The saturation field of a Heisenberg magnet on two tetrahedra that share an edge

Site i has spin sᵢ and spin vector Sᵢ (ħ = 1). When −BΣᵢ Sᵢᶻ is added, the fully polarized state is a ground state exactly when B ≥ B*. Enclose B* for
  (a) H = S₁·S₂ + S₁·S₃ + S₁·S₄ + S₂·S₃ + S₂·S₄ + S₃·S₄ + S₃·S₅ + S₃·S₆ + S₄·S₅ + S₄·S₆ + S₅·S₆, with all spins 1/2
  (b) H = S₁·S₂ + 2S₁·S₃ + 2S₁·S₄ + 2S₂·S₃ + 2S₂·S₄ + 2S₃·S₄ + 2S₃·S₅ + 2S₃·S₆ + 2S₄·S₅ + 2S₄·S₆ + S₅·S₆, with all spins 1/2
  (c) H = 4S₁·S₂ + 4S₁·S₃ + 4S₁·S₄ + 4S₂·S₃ + 4S₂·S₄ + 3S₃·S₄ + 4S₃·S₅ + 4S₃·S₆ + 4S₄·S₅ + 4S₄·S₆ + 4S₅·S₆, with all spins 1
  (d) H = S₁·S₂ + S₁·S₃ + S₁·S₄ + S₂·S₃ + S₂·S₄ + S₃·S₄ + S₃·S₅ + S₃·S₆ + S₄·S₅ + S₄·S₆ + S₅·S₆, with all spins 1

(a) Put nᵢ = sᵢ − Sᵢᶻ ≥ 0 and let J be the couplings. Counted from the polarized state, the energy is Σ Jnᵢnⱼ + Σ (B − Σⱼ Jsⱼ)nᵢ plus the transverse exchange. With |A|² = A†A, that exchange is the cross part of W/2, where
  W = (1/3)|3S₁⁺ + S₂⁺ + S₃⁺ + S₄⁺|² + (1/6)|4S₂⁺ + S₃⁺ + S₄⁺|² + (1/2)|S₃⁺ + S₄⁺ + 2S₅⁺ + 2S₆⁺|² + |S₅⁺ − S₆⁺|².
The rest of W is Σ κᵢSᵢ⁻Sᵢ⁺, and Sᵢ⁻Sᵢ⁺ = nᵢ(2sᵢ + 1 − nᵢ) ≤ 2sᵢnᵢ. Both W and Σ Jnᵢnⱼ are nonnegative and can be dropped. So no number of flips lowers the energy once B ≥ Σⱼ Jsⱼ + κᵢsᵢ at every site:
site | Σⱼ Jsⱼ | κᵢ | field
1 | 3/2 | 3 | 3
2 | 3/2 | 1/3 + 8/3 = 3 | 3
3 | 5/2 | 1/3 + 1/6 + 1/2 = 1 | 3
4 | 5/2 | 1/3 + 1/6 + 1/2 = 1 | 3
5 | 3/2 | 2 + 1 = 3 | 3
6 | 3/2 | 2 + 1 = 3 | 3
So B* ≤ 3.

One magnon, made by Σ uᵢSᵢ⁻, lowers the energy if B < Σ Jsᵢsⱼ(uᵢ − uⱼ)²/Σ sᵢuᵢ². With u = (−1, −1, 6, −2, −1, −1),
  B* ≥ [7² + 1² + (1/4)·8²]/[2·1² + (1/2)·6² + (1/2)·2²] = 3. The bounds meet, so B* = 3.

(b) Now
  W = (1/7)|7S₁⁺ + S₂⁺ + 2S₃⁺ + 2S₄⁺|² + (3/7)|4S₂⁺ + S₃⁺ + S₄⁺|² + |S₃⁺ + S₄⁺ + 2S₅⁺ + 2S₆⁺|² + 3|S₅⁺ − S₆⁺|².
It is enough that B reach these fields:
site | Σⱼ Jsⱼ | κᵢ | field
1 | 5/2 | 7 | 6
2 | 5/2 | 1/7 + 48/7 = 7 | 6
3 | 5 | 4/7 + 3/7 + 1 = 2 | 6
4 | 5 | 4/7 + 3/7 + 1 = 2 | 6
5 | 5/2 | 4 + 3 = 7 | 6
6 | 5/2 | 4 + 3 = 7 | 6
So B* ≤ 6.

With u = (−1, −1, 6, −2, −1, −1),
  B* ≥ [2·7² + 2·1² + (1/2)·8²]/[2·1² + (1/2)·6² + (1/2)·2²] = 6. The bounds meet, so B* = 6.

(c) Now
  W = (4/3)|3S₁⁺ + S₂⁺ + S₃⁺ + S₄⁺|² + (2/3)|4S₂⁺ + S₃⁺ + S₄⁺|² + (1/3)|3S₃⁺ + S₄⁺ + 4S₅⁺ + 4S₆⁺|² + (8/3)|S₄⁺ + S₅⁺ + S₆⁺|² + 4|S₅⁺ − S₆⁺|².
It is enough that B reach these fields:
site | Σⱼ Jsⱼ | κᵢ | field
1 | 12 | 12 | 24
2 | 12 | 4/3 + 32/3 = 12 | 24
3 | 19 | 4/3 + 2/3 + 3 = 5 | 24
4 | 19 | 4/3 + 2/3 + 1/3 + 8/3 = 5 | 24
5 | 12 | 16/3 + 8/3 + 4 = 12 | 24
6 | 12 | 16/3 + 8/3 + 4 = 12 | 24
So B* ≤ 24.

With u = (−1, −1, 2, 2, −1, −1),
  B* ≥ [32·3²]/[4·1² + 2·2²] = 24. The bounds meet, so B* = 24.

(d) Now
  W = (1/3)|3S₁⁺ + S₂⁺ + S₃⁺ + S₄⁺|² + (1/6)|4S₂⁺ + S₃⁺ + S₄⁺|² + (1/2)|S₃⁺ + S₄⁺ + 2S₅⁺ + 2S₆⁺|² + |S₅⁺ − S₆⁺|².
It is enough that B reach these fields:
site | Σⱼ Jsⱼ | κᵢ | field
1 | 3 | 3 | 6
2 | 3 | 1/3 + 8/3 = 3 | 6
3 | 5 | 1/3 + 1/6 + 1/2 = 1 | 6
4 | 5 | 1/3 + 1/6 + 1/2 = 1 | 6
5 | 3 | 2 + 1 = 3 | 6
6 | 3 | 2 + 1 = 3 | 6
So B* ≤ 6.

With u = (−1, −1, 6, −2, −1, −1),
  B* ≥ [4·7² + 4·1² + 8²]/[4·1² + 6² + 2²] = 6. The bounds meet, so B* = 6.